Delsarte–Yudin bounds for 36 particles on the sphere S⁸ with the Riesz repulsion 1/r²

N = 36 classical particles lie on the unit sphere in ℝ⁹, and r is the chord between two. The energy E sums 1/r² over all 630 pairs, and E₀ is its minimum.

Bounds are rounded outwards (lower ones down, upper ones up) after allowing for numerical error, which can move even a round value. Gaps come from the printed bounds, and shares of the gap are rounded so that they add up.

With t = x·y = 1 − r²/2, a pair has f(t) = 1/(2 − 2t). The zonal polynomials of S⁸ are P₁ = t, P₂ = (9t² − 1)/8, P₃ = (11t³ − 3t)/8, P₄ = (143t⁴ − 66t² + 3)/80, … By the addition theorem, each structure factor S_k = 1 + (1/18) Σ_pairs P_k(t) is a sum of squares. For h = Σ c_k P_k,
E = 648 c₀ − 18 h(1) + Σ_pairs (f − h) + 18 Σ_(k≥1) c_k S_k,
so E₀ ≥ 648 c₀ − 18 h(1) if h ≤ f and c₁, c₂, … ≥ 0.

Where should h touch f? The uniform moments are ⟨t^j⟩ = 0, 1/9, 0, 1/33, … If S₁ to S_m vanished, a particle's 35 partners would have Σ t^j = 36⟨t^j⟩ − 1 = −1, 3, −1, 1/11, … up to j = m. Rule m, the Gauss or Radau quadrature for these sums, puts w partners at each root t of a polynomial. As f's derivatives are nonnegative, its Hermite interpolant there is an h ≤ f. Each has c_k ≥ 0, and proves E₀ ≥ 18 Σ w f. The last column is the rule's own 1 + Σ w P_(m+1)(t), which no real configuration can make negative. All entries are calculated from the unrounded t and w.
m | polynomial | t (w) | f(t) | lower bound | S_(m+1)
1 | 35t + 1 | −1/35 (35) | 0.4861 | 306.2 | −3.3
2 | (t + 1)(17t − 1) | −1 (2.89), 1/17 (32.11) | 0.2500, 0.5313 | 320.06 | −2.6
3 | 13t² + 4t − 1 | −0.471 (10.59), 0.163 (24.41) | 0.3399, 0.5976 | 327.374 | 0.80
At m = 4 the rule needs w = −2.0 at t = −1. Rule 3 has S₅ = 1.8, S₆ = 1.0, S₇ = 0.55, S₈ = 1.0, S₉ = 1.2, and nothing negative up to k = 16, so by duality those degrees add nothing.

For an explicit h of degree 3, round the nodes to −0.45, −0.45, 0.15, 0.15 (doubled where h is tangent). Calculated unrounded and shown to 6 decimals, f's divided differences are
order 0: 0.344828, 0.344828, 0.588235, 0.588235
order 1: 0.237812, 0.40568, 0.692042
order 2: 0.279779, 0.47727
order 3: 0.329152
h = 0.344828 + 0.237812(t + 0.45) + 0.279779(t + 0.45)² + 0.329152(t + 0.45)²(t − 0.15)
= 0.4985 + 0.511831t + 0.526643t² + 0.329152t³
= 0.557016 + 0.6016 P₁ + 0.468127 P₂ + 0.239383 P₃.
Here f − h = (t + 0.45)²(t − 0.15)² f⁽⁴⁾(ξ)/24 ≥ 0, h(1) = 1.866126 and E₀ ≥ 327.35.

The best of 1000 numerical descents has, numerically, 2 kinds of site (24 + 12), with t from −0.591 to 0.259. Its verified energy gives 327.374 ≤ E₀ ≤ 327.861. Random positions average 367.50, so the correlation energy (the amount that the upper bound saves) is 39.64. Relative to the correlation energy, the gap is 55% at degree 1, 20% at 2 and 1.2% at 3.

Of the remaining gap of 0.487, Σ (f − h) supplies 94.2% (all shares are uncertified, and from unrounded values). Here the trial's pairs are assigned to the relaxed optimum's nearest shell in t:
r | partners, relaxed | partners, trial | share of gap
1.294 | 24.4 | 25 | 68.2%
1.715 | 10.6 | 10 | 26.0%
The S_k supply 5.8%. Forbidding P_k at degree 3 adds the last column to the relative gap. A 0 means zero within the solvers' tolerance.
k | c_k | relaxed S_k | trial S_k | share of gap | loss
1 | 0.604 | 0 | 0 | 0% | 315%
2 | 0.474 | 0 | 0.00028 | 0.5% | 53%
3 | 0.240 | 0 | 0.0060 | 5.3% | 18%

No slack term can exceed the gap, so a ground state has every r ≥ 0.75 (by interval bounds on the last f − h; the trial's least is 1.217) and S₁ ≤ 0.487/(18c₁) ≤ 0.045, or |Σx| ≤ 1.3.